Order of two Bloch levels at Γ in a hexagonal lattice with plane group p3m1

A particle in the infinite continuum has H = −∇² + V, with

V = 0.3 C₁ − 0.3 C₂ + 0.1 C₃
C₁ = cos x + cos y + cos(x − y)
C₂ = sin x − sin y − sin(x − y)
C₃ = sin(3x − 2y) − sin(3x − y) + sin(2x − 3y) − sin(2x + y) − sin(x − 3y) + sin(x + 2y)

The coordinates are the phases bᵢ·r of the cell's reciprocal basis, so ∇² = ∂x² + ∂x∂y + ∂y², with energies in units of ħ²b₁²/2m. Reciprocal vectors G = (h, j) have integer entries, and |G|² = h² + hj + j².

At Bloch vector k = (0, 0), sector A is odd under (x, y) → (−x + y, y) and (x, x − y). Sector B is even under (−x + y, y) and (−y, −x). Bound their lowest levels, E_A and E_B, and Δ = E_B − E_A.

Bounds and percentage ranges are rounded outwards (lower limits down, upper ones up). Percentages, and bounds on Δ for this V, come from the printed numbers.

Term by term V ≥ −(0.3×3 + 0.3×3 + 0.1×6) = −2.4, and subdividing the cell proves V ≥ v = −1.75.

Sector A has symmetrized waves of kinetic energy 3, 7, 7, …, of which nine are needed.

function | kinetic energy t | mean square
f₁ = sin(2x − y) − sin(x − 2y) − sin(x + y) | 3 | 3/2
f₂ = cos(3x − 2y) − cos(3x − y) − cos(2x − 3y) + cos(2x + y) + cos(x − 3y) − cos(x + 2y) | 7 | 3
f₃ = sin(3x − 2y) + sin(3x − y) − sin(2x − 3y) − sin(2x + y) − sin(x − 3y) − sin(x + 2y) | 7 | 3
f₄ = sin(4x − 2y) − sin(2x − 4y) − sin(2x + 2y) | 12 | 3/2
f₅ = cos(4x − 3y) − cos(4x − y) − cos(3x − 4y) + cos(3x + y) + cos(x − 4y) − cos(x + 3y) | 13 | 3
f₆ = sin(4x − 3y) + sin(4x − y) − sin(3x − 4y) − sin(3x + y) − sin(x − 4y) − sin(x + 3y) | 13 | 3
f₇ = cos(5x − 3y) − cos(5x − 2y) − cos(3x − 5y) + cos(3x + 2y) + cos(2x − 5y) − cos(2x + 3y) | 19 | 3
f₈ = cos(5x − 4y) − cos(5x − y) − cos(4x − 5y) + cos(4x + y) + cos(x − 5y) − cos(x + 4y) | 21 | 3
f₉ = cos(6x − 4y) − cos(6x − 2y) − cos(4x − 6y) + cos(4x + 2y) + cos(2x − 6y) − cos(2x + 4y) | 28 | 3

C₁f₁ = (1/2) f₃
C₂f₁ = (1/2) f₂
C₃f₁ = (1/2) f₂ − (1/2) f₅ − (1/2) f₇
Vf₁ = −0.1 f₂ + 0.15 f₃ − 0.05 f₅ − 0.05 f₇
C₁f₃ = f₁ + (1/2) f₃ + f₄ + (1/2) f₆
C₂f₃ = −(1/2) f₂ + (1/2) f₅
C₃f₃ = −f₂ − f₈ − (1/2) f₉
Vf₃ = 0.3 f₁ + 0.05 f₂ + 0.15 f₃ + 0.3 f₄ − 0.15 f₅ + 0.15 f₆ − 0.1 f₈ − 0.05 f₉

So f₁ has energy θ = 3, and squared couplings (after normalization) w₂ = 0.1²×2 = 0.02, w₃ = 0.15²×2 = 0.045, w₅ = 0.05²×2 = 0.005 and w₇ = 0.05²×2 = 0.005. Orthogonal to f₁ and f₃, H ≥ t + v ≥ 7 − 1.75 = 5.25. So E = 2.9792 is a lower bound if the Schur complement of H − E on f₁ and f₃ is nonnegative. Each other function lowers that by at most the product of its couplings over t + v − E, which leaves 3/2 × [[a, b], [b, c]], with
a = 0.0208 − 0.02/2.2708 − 0.005/8.2708 − 0.005/14.2708 ≥ 0.01103
c = 8.3416 − 0.005/2.2708 − 0.09/7.2708 − 0.09/8.2708 − 0.02/16.2708 − 0.005/23.2708 ≥ 8.31469
|b| = |0.3 + 0.01/2.2708 − 0.015/8.2708| ≤ 0.3026
As a > 0 and ac ≥ b², E_A ≥ 2.9792. From above, f₁ + u f₃ has energy (3 + 0.6 u + 14.3 u²)/(1 + 2 u²), and u = −0.036 gives E_A ≤ 2.9892.

Sector B starts at t = 0, 1, 1, …, of which nine are needed.

function | t | mean square
g₁ = 1 | 0 | 1
g₂ = cos x + cos y + cos(x − y) | 1 | 3/2
g₃ = sin x − sin y − sin(x − y) | 1 | 3/2
g₄ = cos(2x − y) + cos(x − 2y) + cos(x + y) | 3 | 3/2
g₅ = cos 2x + cos 2y + cos(2x − 2y) | 4 | 3/2
g₆ = sin 2x − sin 2y − sin(2x − 2y) | 4 | 3/2
g₇ = sin(3x − 2y) − sin(3x − y) + sin(2x − 3y) − sin(2x + y) − sin(x − 3y) + sin(x + 2y) | 7 | 3
g₈ = sin 3x − sin 3y − sin(3x − 3y) | 9 | 3/2
g₉ = sin(4x − 3y) − sin(4x − y) + sin(3x − 4y) − sin(3x + y) − sin(x − 4y) + sin(x + 3y) | 13 | 3

C₁g₁ = g₂
C₂g₁ = g₃
C₃g₁ = g₇
Vg₁ = 0.3 g₂ − 0.3 g₃ + 0.1 g₇
C₁g₂ = (3/2) g₁ + g₂ + g₄ + (1/2) g₅
C₂g₂ = −g₃ + (1/2) g₆
C₃g₂ = −g₆ − (1/2) g₇ − g₈ + (1/2) g₉
Vg₂ = 0.45 g₁ + 0.3 g₂ + 0.3 g₃ + 0.3 g₄ + 0.15 g₅ − 0.25 g₆ − 0.05 g₇ − 0.1 g₈ + 0.05 g₉

Here θ = 0, and w₂ = 0.3²×(3/2) = 0.135, w₃ = 0.3²×(3/2) = 0.135 and w₇ = 0.1²×3 = 0.03. Keeping g₁ and g₂, with E = −0.99 below 1 − 1.75:
a = 0.99 − 0.135/0.24 − 0.03/6.24 ≥ 0.422
c = 3.435 − 0.135/0.24 − 0.135/2.24 − 0.1275/3.24 − 0.0075/6.24 − 0.015/8.24 − 0.0075/12.24 ≥ 2.769
|b| = |0.45 + 0.135/0.24 + 0.015/6.24| ≤ 1.015
As a > 0 and ac ≥ b², E_B ≥ −0.99. From above, g₁ + u g₂ has energy (0.9 u + 1.95 u²)/(1 + 1.5 u²), and u = −0.21 gives E_B ≤ −0.09.

So far −3.9792 ≤ Δ ≤ −3.0692, which already puts B lower. Now let P project on a sector's n functions of least kinetic energy, listed above or not. Ritz's upper bound ignores the rest. Schur's lower bound keeps the couplings to them, but lowers V to −1.75 among them. Aronszajn's lowers W = V + 1.75 ≥ 0 to WP(PWP)⁻¹PW, and also bounds the second level, which Temple's inequality needs.

sector | n | Ritz (upper) | Schur | Aronszajn | Temple | (upper − best lower)/splitting | time
A | 1 | 3.000 | 2.970 | 2.971 | 2.966 | 0.88% | 3 ms
A | 3 | 2.98384 | 2.98305 | 2.98305 | 2.98160 | 0.024% | 3 ms
A | 8 | 2.9831731 | 2.9831690 | 2.9831690 | 2.9831541 | 0.00012% | 3 ms
B | 1 | 0.00 | −1.02 | −0.90 | no bound | 27% | 3 ms
B | 3 | −0.289 | −0.348 | −0.340 | −0.418 | 1.5% | 3 ms
B | 8 | −0.3236 | −0.3249 | −0.3248 | −0.3339 | 0.036% | 3 ms
B | 19 | −0.32464296 | −0.32464373 | −0.32464372 | −0.32466129 | 2.3×10⁻⁵% | 4 ms

Hence −3.30781682 ≤ Δ ≤ −3.30781196, and B is lower. Among all the levels at this k (uncertified), E_A is band 11 and E_B is band 1.

First-order perturbation theory gives Δ = −3. Second order gives 3 − 0.065/4 − 0.005/10 − 0.005/16 ≈ 2.982938 for A, which is provably too low, by 0.0069% to 0.0072% of |Δ|. For B it gives 0 − 0.27/1 − 0.03/7 ≈ −0.274286, which is provably too high, by about 1.5% of |Δ|.

By Hellmann–Feynman, ⟨C⟩ is a level's slope in that term's amplitude. Every term has mean 0 in f₁ and g₁. The means in the converged states are uncertified, and the last column is proved.

term | mean in state A | in state B | Δ without the term
C₁ | −0.07 | −0.78 | [−3.14, −3.13]
C₂ | 0.05 | 1.27 | [−3.10, −3.09]
C₃ | 0.04 | −0.26 | [−3.29, −3.28]